TM gap above band 1 of a square photonic crystal of round rods, with plane group p4

Light in the plane of an infinite crystal obeys −∇²E = (2πν)² εE, for the field perpendicular to the plane, where ν is 1 over the vacuum wavelength. The cell is spanned by perpendicular vectors of length 1. With centres in fractional coordinates, ε = 12 in discs of radius 0.07 centred at (0.2, 1/4), (1/4, 0.8), (3/4, 0.2) and (0.8, 3/4); ε = 12 in a disc of radius 0.11 centred at (0, 0); and ε = 1 elsewhere. Bound max ν₁(k) and min ν₂(k) over the Brillouin zone.

Bounds, including that on |k|, are rounded outwards (lower ones down, upper ones up). So are the percentages that bound gap/midgap, which come from the printed bounds on ν.

Wave vectors are listed in the reciprocal basis, so exp(2πi G·r) is periodic for integers G = (h, j), and |G|² = h² + j². The discs fill f = 4×π×0.07² ≈ 0.06158 and π×0.11² ≈ 0.03801 of the cell. So ε has mean 2.095 and Fourier coefficients 11 × Σ f F S, where F = 2J₁(x)/x at x = 2π|G| × radius, and S is the mean of exp(−2πi G·r) over the centres. These are the first few, with each entry calculated from unrounded values:

G | G² | x | F | S | coefficient
(1, 0) | 1 | 0.44, 0.69 | 0.976, 0.941 | 0.155, 1 | 0.496
(1, 1) | 2 | 0.62, 0.98 | 0.952, 0.885 | 0, 1 | 0.370
(2, 0) | 4 | 0.88, 1.38 | 0.906, 0.779 | −0.905, 1 | −0.229
(2, 1) | 5 | 0.98, 1.55 | 0.884, 0.730 | −0.448, 1 | 0.037
(1, 2) | 5 | 0.98, 1.55 | 0.884, 0.730 | 0.139, 1 | 0.389
(2, 2) | 8 | 1.24, 1.95 | 0.819, 0.593 | 0.809, 1 | 0.696
(3, 0) | 9 | 1.32, 2.07 | 0.798, 0.551 | −0.405, 1 | 0.012

Write [g] for a function's matrix in the kept plane waves. Ritz's method, with [ε], gives upper bounds. By Cauchy–Schwarz, multiplication by a positive g is at least the operator that is [1/g]⁻¹ on those waves and 0 on the rest. Apply that to g = c − ε, with a constant c > 12. The omitted waves then decouple and see ε = c. So replacing [ε] by c − [1/g]⁻¹ gives lower bounds, so long as each omitted wave has |k + G|² ≥ cν².

For example, at k = (1/2, 0) keep the two waves with |k + G|² = 0.25, the next having 1.25. The better standing wave puts 0.0996 + 0.0451 of its square in the discs, so its Ritz value is ν² ≈ 0.25/(0.1447×12 + 0.8553×1), and ν₁ ≤ 0.311. For ν = 0.247, c ≈ 20.49, and the replacement's larger eigenvalue is c − 1/(0.1447×0.11779 + 0.8553×0.051308) ≈ 4.077, at most |k|²/ν² ≈ 4.098. So ν₁ ≥ 0.247 there.

Symmetry and time reversal leave 1/4 of the zone, a triangle with corners Γ = (0, 0), M = (1/2, 1/2) and M′ = (1/2, −1/2). There |k| ≤ 0.7072, so c = (least omitted |G| − 0.7072)²/0.59², rounded down, serves up to ν = 0.59. Where a coarse search puts the edges:

waves | next G² | c | ν₁ at M | ν₂ at X = (1/2, 0) | time
13 | 5 | 6.71 | ≤ 0.375, no lower bound | ≤ 0.389, no lower bound | 3 ms
45 | 16 | 31.1 | [0.346, 0.364] | [0.363, 0.384] | 7 ms
137 | 45 | 103 | [0.3596, 0.3619] | [0.3788, 0.3808] | 30 ms
349 | 113 | 282 | [0.36122, 0.36174] | [0.38008, 0.38059] | 0.2 s

With 349 waves, the symmetry points and corners have:

k | vacuum ν² | ν₁ | ν₂
Γ | 0, 1 (×4) | [0.000, 0.001] | [0.553, 0.554]
X = (1/2, 0) | 1/4 (×2) | [0.295, 0.296] | [0.380, 0.381]
M | 1/2 (×4) | [0.361, 0.362] | [0.497, 0.498]

The quadratic form is convex in k. So on a triangle, the top Ritz value in the centre's lowest state is greatest at a corner, and bounds ν₁ from above. Five triangles give ν₁ ≤ 0.4174:

corners | its ν there
Γ, (1/4, 1/4), (1/2, 0) | 0.0374, 0.2381, 0.3349
Γ, (1/2, 0), (1/4, −1/4) | 0.0374, 0.3349, 0.2381
(1/4, −1/4), (1/2, 0), M′ | 0.2605, 0.3115, 0.4174
(1/4, 1/4), (1/2, 1/4), (1/2, 0) | 0.2530, 0.3435, 0.3115
(1/4, 1/4), M, (1/2, 1/4) | 0.2756, 0.4013, 0.3358

For ν₂, take the lower-bound form, replace it by its tangent in k at the centre, and add a large penalty, of rank one, on its own lowest state there. The least eigenvalue is then at most ν₂², and concave in k, so it's least at a corner. Five triangles give ν₂ ≥ 0.3193:

corners | its ν there
Γ, (1/4, 0), (1/4, −1/4) | 0.5441, 0.4743, 0.4671
Γ, M, (1/2, 0) | 0.5042, 0.3838, 0.3193
(1/4, −1/4), (1/2, −1/4), M′ | 0.4461, 0.4038, 0.4589
(1/4, −1/4), (1/2, 0), (1/2, −1/4) | 0.4610, 0.3438, 0.3986
(1/4, 0), (1/2, 0), (1/4, −1/4) | 0.4732, 0.3336, 0.4675

Now bisect the worst cell repeatedly, each half keeping its parent's bound if that is better.

triangles | max ν₁ ≤ | min ν₂ ≥ | gap/midgap ≥ | time
1 + 1 | 0.4611 | 0.3034 | not proved | 87 ms
5 + 5 | 0.4174 | 0.3193 | not proved | 0.5 s
20 + 20 | 0.3621 | 0.3690 | 1.8% | 1.7 s
80 + 80 | 0.3618 | 0.3800 | 4.9% | 6.6 s

So 0.3618 < ν < 0.3800 has no TM mode. Conversely ν₁ ≥ 0.36122 at M and ν₂ ≤ 0.38059 at X = (1/2, 0), which encloses both edges and limits the ratio to 5.3%. Before rounding, the cutoff's uncertainty in those two levels makes up nearly all of the enclosures' combined width. The Ritz states of ν₁ at M′ and ν₂ at X = (1/2, 0) hold 83% and 51% of their electric energy where ε = 12.

TE modes fill this gap: band 1 runs from 0 at Γ to above 0.589 at M.

With 145 waves and other sizes:

radius | max ν₁ | min ν₂
0.055, 0.095 | [0.399, 0.404] | [0.414, 0.418]
0.065, 0.105 | [0.371, 0.375] | [0.389, 0.393]
0.075, 0.115 | [0.346, 0.350] | [0.366, 0.369]
0.085, 0.125 | [0.325, 0.328] | [0.344, 0.347]